Local energies for the transverse-field Ising model on a bow tie

The bonds ⟨ij⟩ are 1–2, 1–3, 2–3, 3–4, 3–5, 4–5. With Pauli matrices, H = Σ J ZᵢZⱼ − Σ h Xᵢ. Enclose the lowest eigenvalue E₀ for
  (a) J = 1; h = 2
  (b) J = −1; h = 2
  (c) J = −2 on 1–2, 4–5 and −3 elsewhere; h = 1

Bounds are rounded outwards (lower ones down, upper ones up). Percentages come from the rounded numbers as printed.

(a) No off-diagonal element is positive, so by Perron–Frobenius some ground state is nonnegative and has every symmetry. Up to the site permutations (1 4 2 5) and (1 2), and flipping all spins, the amplitudes (with their weights) are ψ₁ on ↑↑↑↑↑ (2), ψ₂ on ↓↑↑↑↑ (8), ψ₃ on ↑↑↓↑↑ (2), ψ₄ on ↓↓↑↑↑ (4), ψ₅ on ↓↑↓↑↑ (8), ψ₆ on ↓↑↑↓↑ (8). The weight w counts the configurations that share an amplitude. H is symmetric for the squared norm Σ wψ², and ⟨H⟩ = Σ wψ(Hψ)/Σ wψ². On the amplitudes, H acts as
  (Hψ)₁ = 6ψ₁ − 8ψ₂ − 2ψ₃
  (Hψ)₂ = −2ψ₁ + 2ψ₂ − 2ψ₄ − 2ψ₅ − 4ψ₆
  (Hψ)₃ = −2ψ₁ − 2ψ₃ − 8ψ₅
  (Hψ)₄ = −4ψ₂ − 4ψ₅
  (Hψ)₅ = −2ψ₂ − 2ψ₃ − 2ψ₄ − 2ψ₅ − 4ψ₆
  (Hψ)₆ = −4ψ₂ − 4ψ₅ − 4ψ₆
The row sums are −4, −8, −12, −8, −12, −12, so E₀ ≥ −12 (Gershgorin).

For any positive ψ, the lowest level is a weighted average of the entry-by-entry ratios Hψ/ψ, as the overlap of ψ with that nonnegative ground state shows. So the least ratio is a lower bound (Barta), while ⟨H⟩ is an upper bound. ψ = (2, 3, 4, 3, 4, 4) gives Hψ = (−20, −28, −44, −28, −44, −44), with ratios of about −10, −9.33, −11, −9.33, −11, −11. The least gives E₀ ≥ −11, and ⟨H⟩ = (−80 − 672 − 352 − 336 − 1408 − 1408)/(8 + 72 + 32 + 36 + 128 + 128) = −1064/101 ≤ −10.5346.

ψ = (8, 11, 18, 11, 17, 17) gives Hψ = (−76, −118, −188, −112, −182, −180), with ratios of about −9.5, −10.73, −10.44, −10.18, −10.71, −10.59. The least gives E₀ ≥ −118/11 ≥ −10.7273, and ⟨H⟩ = (−1216 − 10384 − 6768 − 4928 − 24752 − 24480)/(128 + 968 + 648 + 484 + 2312 + 2312) = −6044/571 ≤ −10.5849.

ψ = (38, 56, 90, 54, 87, 87) gives Hψ = (−400, −594, −952, −572, −922, −920), with ratios of about −10.53, −10.61, −10.58, −10.59, −10.60, −10.57. The least gives E₀ ≥ −297/28 ≥ −10.6072, and ⟨H⟩ = (−30400 − 266112 − 171360 − 123552 − 641712 − 640320)/(2888 + 25088 + 16200 + 11664 + 60552 + 60552) ≤ −10.5878.

Hence −10.6072 ≤ E₀ ≤ −10.5878, a gap of 0.23% of the trial energy's depth below the best unsymmetrized configuration (at −2). Numerically (uncertified) E₀ ≈ −10.5879, so the lower bound has over 99% of the slack.

(b) Now
  (Hψ)₁ = −6ψ₁ − 8ψ₂ − 2ψ₃
  (Hψ)₂ = −2ψ₁ − 2ψ₂ − 2ψ₄ − 2ψ₅ − 4ψ₆
  (Hψ)₃ = −2ψ₁ + 2ψ₃ − 8ψ₅
  (Hψ)₄ = −4ψ₂ − 4ψ₄ − 4ψ₅
  (Hψ)₅ = −2ψ₂ − 2ψ₃ − 2ψ₄ + 2ψ₅ − 4ψ₆
  (Hψ)₆ = −4ψ₂ − 4ψ₅
The row sums are −16, −12, −8, −12, −8, −8, so E₀ ≥ −16.

ψ = (5, 3, 2, 3, 2, 2) gives Hψ = (−58, −34, −22, −32, −20, −20), with ratios of about −11.6, −11.33, −11, −10.67, −10, −10. The least gives E₀ ≥ −58/5 = −11.6, and ⟨H⟩ = (−580 − 816 − 88 − 384 − 320 − 320)/(50 + 72 + 8 + 36 + 32 + 32) = −1254/115 ≤ −10.9043.

ψ = (17, 9, 6, 8, 5, 5) gives Hψ = (−186, −98, −62, −88, −56, −56), with ratios of about −10.94, −10.89, −10.33, −11, −11.2, −11.2. The least gives E₀ ≥ −56/5 = −11.2, and ⟨H⟩ = (−6324 − 7056 − 744 − 2816 − 2240 − 2240)/(578 + 648 + 72 + 256 + 200 + 200) ≤ −10.9621.

ψ = (26, 14, 9, 13, 8, 8) gives Hψ = (−286, −154, −98, −140, −88, −88), with ratios of about −11, −11, −10.89, −10.77, −11, −11. The least gives E₀ ≥ −11, and ⟨H⟩ = (−14872 − 17248 − 1764 − 7280 − 5632 − 5632)/(1352 + 1568 + 162 + 676 + 512 + 512) = −8738/797 ≤ −10.9636.

Hence −11 ≤ E₀ ≤ −10.9636, a gap of 0.73% of the trial energy's depth below the best unsymmetrized configuration (at −6). Numerically E₀ ≈ −10.9645, so the lower bound has 98% of the slack.

(c) Now
  (Hψ)₁ = −16ψ₁ − 4ψ₂ − ψ₃
  (Hψ)₂ = −ψ₁ − 6ψ₂ − ψ₄ − ψ₅ − 2ψ₆
  (Hψ)₃ = −ψ₁ + 8ψ₃ − 4ψ₅
  (Hψ)₄ = −2ψ₂ − 5ψ₄ − 2ψ₅
  (Hψ)₅ = −ψ₂ − ψ₃ − ψ₄ + 6ψ₅ − 2ψ₆
  (Hψ)₆ = −2ψ₂ − 2ψ₅ + 3ψ₆
The row sums are −21, −11, 3, −9, 1, −1, so E₀ ≥ −21.

ψ = (6, 1, 1, 1, 1, 1) gives Hψ = (−101, −16, −2, −9, 1, −1), with ratios of about −16.83, −16, −2, −9, 1, −1. The least gives E₀ ≥ −101/6 ≥ −16.8334, and ⟨H⟩ = (−1212 − 128 − 4 − 36 + 8 − 8)/(72 + 8 + 2 + 4 + 8 + 8) = −230/17 ≤ −13.5294.

ψ = (17, 2, 1, 1, 1, 1) gives Hψ = (−281, −33, −13, −11, 0, −3), with ratios of about −16.53, −16.5, −13, −11, 0, −3. The least gives E₀ ≥ −281/17 ≥ −16.5295, and ⟨H⟩ = (−9554 − 528 − 26 − 44 − 24)/(578 + 32 + 2 + 4 + 8 + 8) = −1272/79 ≤ −16.1012.

ψ = (68, 7, 3, 2, 1, 1) gives Hψ = (−1119, −115, −48, −26, −8, −13), with ratios of about −16.46, −16.43, −16, −13, −8, −13. The least gives E₀ ≥ −1119/68 ≥ −16.4559, and ⟨H⟩ = (−152184 − 6440 − 288 − 208 − 64 − 104)/(9248 + 392 + 18 + 16 + 8 + 8) ≤ −16.4383.

Hence −16.4559 ≤ E₀ ≤ −16.4383, a gap of 4.0% of the trial energy's depth below the best unsymmetrized configuration (at −16). Numerically E₀ ≈ −16.4442, so the lower bound has 66% of the slack.